A Peierls distortion of the Kondo lattice model on the two-leg ladder at n = 1

Spin-½ electrons move on an infinite one-dimensional lattice with sites A, B, C and D in each cell. Each site i also has a localized spin ½, labelled i′. Each cell's bonds, with the far end's cell offset in brackets, are of two types:
  α (legs): A–C, B–D, C–A(1), D–B(1), with t = 1
  β (rungs): A–B, C–D, with t = 2
Each site has three bonds.

  H = −Σ_bonds t T_ij + Σ_sites J_K S_i·S_i′,

with T_ij = Σ_σ (c†_iσ c_jσ + h.c.) and S_i the spin at i. Here J_K = 2. There is n = 1 electron per site, and e is the ground-state energy per site. A static distortion multiplies t by 1 + u on A–C and D–B(1), and by 1 − u on B–D and C–A(1), at an elastic cost Ku² per site, with |u| ≤ 1. For which K does the minimum of Φ = e(u) + Ku² provably lie at u ≠ 0, and where?

Bounds on e, Φ and |u| are rounded outwards (lower ones down, upper ones up), and the limits on K down. Gaps come from the printed numbers.

Lower bounds come from Anderson's argument. In a symmetry-averaged state equivalent terms have equal means, so one cell of H has the same mean as any cluster operator h with the same total coefficient for each type of term. That mean is at least the lowest level of h over all particle numbers, or the sum of these if several clusters share h. All sites are equivalent. At u ≠ 0 only the symmetries that keep the distortion count, so some types split. The coefficients are optimized on the sites A0 B0 C0 (I) and A0 B0 D0 (II), and then on A0 B0 C0 D0 B1, there with T_ij and S_i·S_j allowed on further pairs, in 4 s a point. Sites are named by position, so B1 is site B of cell 1. Upper bounds are from matrix-product states of bond dimension up to 56. The gap between the two is given relative to the energy 0.944 that the undistorted trial state gains over uncorrelated sites, filled at random so as to minimize just the on-site terms. At u = 0 these have energy −1.500.

At u = 0, with sites numbered from 1 as listed, the coefficients on three sites round to
  h on I = −2.09 T_13 − 2.09 T_12 + 4.17 S_1·S_1′.
  h on II = −1.91 T_23 − 1.91 T_12 + 3.83 S_2·S_2′.
With 0, 1, 2, … electrons the lowest levels are about 0.00, −4.91, −6.310, −6.310, −6.310, −4.91, 0.00 on I; 0.00, −4.50, −5.771, −5.771, −5.771, −4.50, 0.00 on II. The proved minima give e ≥ [−6.3099 − 5.7708]/4 ≥ −3.021.

At u = 0.5, the coefficients on three sites round to
  h on I = −3 T_13 − 3 T_12 + 6 S_1·S_1′.
  h on II = −T_23 − T_12 + 2 S_2·S_2′.
The levels are about 0.00, −7.05, −9.060, −9.060, −9.060, −7.05, 0.00 on I; 0.00, −2.35, −3.020, −3.020, −3.020, −2.35, 0.00 on II. The proved minima give e ≥ [−9.0605 − 3.0202]/4 ≥ −3.021.

The table's other lower bounds, including all those on 5 sites, come from separate certificates that are not shown. Unless stated otherwise, what follows uses the better lower bound in each row.
u | lower bound, 3 sites | lower bound, 5 sites | upper bound | gap
0 | −3.021 | −2.537 | −2.444 | 9.9%
0.1 | −3.021 | −2.542 | – | –
0.2 | −3.021 | −2.544 | −2.459 | 9.0%
0.3 | −3.021 | −2.553 | −2.477 | 8.1%
0.4 | −3.021 | −2.567 | −2.503 | 6.8%
0.5 | −3.021 | −2.588 | −2.536 | 5.5%
0.6 | −3.021 | −2.617 | −2.576 | 4.3%
0.8 | −3.021 | −2.712 | −2.675 | 3.9%
1 | −3.021 | −2.862 | – | –

The lattice distorts if some trial state has Φ below the lower bound at u = 0:
  u = 0.2: −2.459 is too high
  u = 0.3: −2.477 is too high
  u = 0.4: −2.503 is too high
  u = 0.5: −2.536 is too high
  u = 0.6: (−2.537 + 2.576)/0.6² proves it for K < 0.108
  u = 0.8: (−2.537 + 2.675)/0.8² proves it for K < 0.215
So u ≠ 0 for every K < 0.215. The bound from three sites would prove nothing. If the trial energy at u = 0 were exact, the limit would be 0.375.

A symmetry reverses u, and e is concave in u since H is linear in it. So between grid points e lies above the chords of the lower bounds. At K = 0.17 the best trial state has Φ ≤ −2.675 + 0.17 × 0.8² ≤ −2.566.
range of u | slope of the chord | Φ is at least | verdict
0 to 0.1 | −0.05 | −2.541 | excluded
0.1 to 0.2 | −0.02 | −2.541 | excluded
0.2 to 0.3 | −0.09 | −2.538 | excluded
0.3 to 0.4 | −0.14 | −2.540 | excluded
0.4 to 0.5 | −0.21 | −2.546 | excluded
0.5 to 0.6 | −0.29 | −2.556 | excluded
0.6 to 0.8 | −0.475 | −2.604 | possible
0.8 to 1 | −0.75 | −2.692 | possible
Solving for the crossings, and rounding outwards, leaves 0.63 ≤ |u| ≤ 1.

At K = 0.12, u = 0.8 gives Φ ≤ −2.598, which leaves 0.67 ≤ |u| ≤ 1. At K = 0.3, u = 0.8 gives Φ ≤ −2.483, which leaves every u. At K = 1, u = 0 gives Φ ≤ −2.444, which leaves |u| ≤ 0.34.